Two biased qubits with antisymmetric exchange, and one mode with longitudinal coupling

With Pauli matrices X, Y, Z and an untruncated oscillator a, in units of a's quantum,
H = 0.25(X₁ + X₂) + 1.5Z₁ + 3Z₂ + X₁Z₂ − Z₁X₂ + a†a + (0.6Z₁ + 0.3Z₂)(a + a†).
Bound the ground energy E from below, by sums of squares and by constraints on the ground state's moments.

Bounds are rounded outwards (lower ones down, upper ones up). Gaps and percentages come from the printed numbers.

H is real. A Ritz state with up to 10 quanta gives E ≤ −5.63965071, which is S ≈ 0.714 below the uncoupled level at −4.926. Dropping the square A†A with A = 0.6Z₁ + 0.3Z₂ + a leaves −0.45 + 0.25(X₁ + X₂) + 1.5Z₁ + 3Z₂ + X₁Z₂ − Z₁X₂ − 0.36Z₁Z₂, so E ≥ −5.6820, a gap of 0.059 S.

Any other squares A†A may be dropped too, if what remains acts on the qubits alone. Letting A combine a, a† and qubit operators of the same symmetry gives −5.64061, closing 98% of that gap. Further terms in A, the best pair first, with the runners-up in brackets:
Z₁a and Z₁a†: −5.639703, 99.9% closed (in their place, the pair with Z₁Z₂a would reach about −5.639703 and that with Z₂a −5.639961).

Allowing every A that is linear in the oscillator is the same as minimizing ⟨H⟩ over moments of degree 2 with all ⟨A†A⟩ ≥ 0, and gives −5.63965075. An eigenstate also has ⟨[H, O]⟩ = 0.
A ground state has ⟨O†[H, O]⟩ ≥ 0 as well, since O cannot lower its energy. One case limits the fourth moment:
O = a²: ⟨1.2Z₁a†²a + 0.6Z₂a†²a + 2a†²a²⟩ ≤ 0.

In the table O runs over the products whose commutator fits the degree, and ⟨Oᵢ†[H, Oⱼ]⟩ is a positive matrix.
constraints | moments | lower bound | gap/S | time
degree 2: squares | 51 | −5.63965075 | 5.6e-8 | 10 ms
and [H, O] | 51 | −5.63965074* | 4.2e-8 | 20 ms
and O†[H, O] | 51 | −5.63965074* | 4.2e-8 | 40 ms
degree 4: squares alone | 125 | −5.63965075 | 5.6e-8 | 40 ms
and O†[H, O] for O = a² | 125 | −5.63965074 | 4.2e-8 | 60 ms
and [H, O] | 125 | −5.63965074* | 4.2e-8 | 60 ms
and O†[H, O] | 125 | −5.63965074* | 4.2e-8 | 0.2 s
*Proved, but the solver was too inaccurate to tell whether these constraints give more.
Squares of degree 4 alone gain nothing, as their quartic terms cannot cancel. The solver's residuals are bounded with the ground state's ‖aᵏψ‖ ≤ 0.9ᵏ, which follows from taking those powers for O. Maximizing ⟨H⟩ under the last row's constraints gives E ≤ −5.6396507 with no trial state.

With ⟨H⟩ held below the Ritz bound, the sixth row encloses these moments of the equal mixture of ground states:
moment | first row's optimum (uncertified) | proved
⟨X₁⟩ | 0.274 | [0.2735, 0.2736]
⟨Z₁⟩ | −0.954 | [−0.9545, −0.9544]
⟨X₂⟩ | −0.324 | [−0.3244, −0.3243]
⟨Z₂⟩ | −0.940 | [−0.9399, −0.9398]
⟨X₁Z₂⟩ | −0.292 | [−0.2923, −0.2922]
⟨Z₁X₂⟩ | 0.341 | [0.3407, 0.3408]
⟨Z₁a⟩ | −0.825 | [−0.8250, −0.8249]
⟨Z₂a⟩ | −0.808 | [−0.8076, −0.8075]
⟨a²⟩ | 0.737 | [0.7372, 0.7373]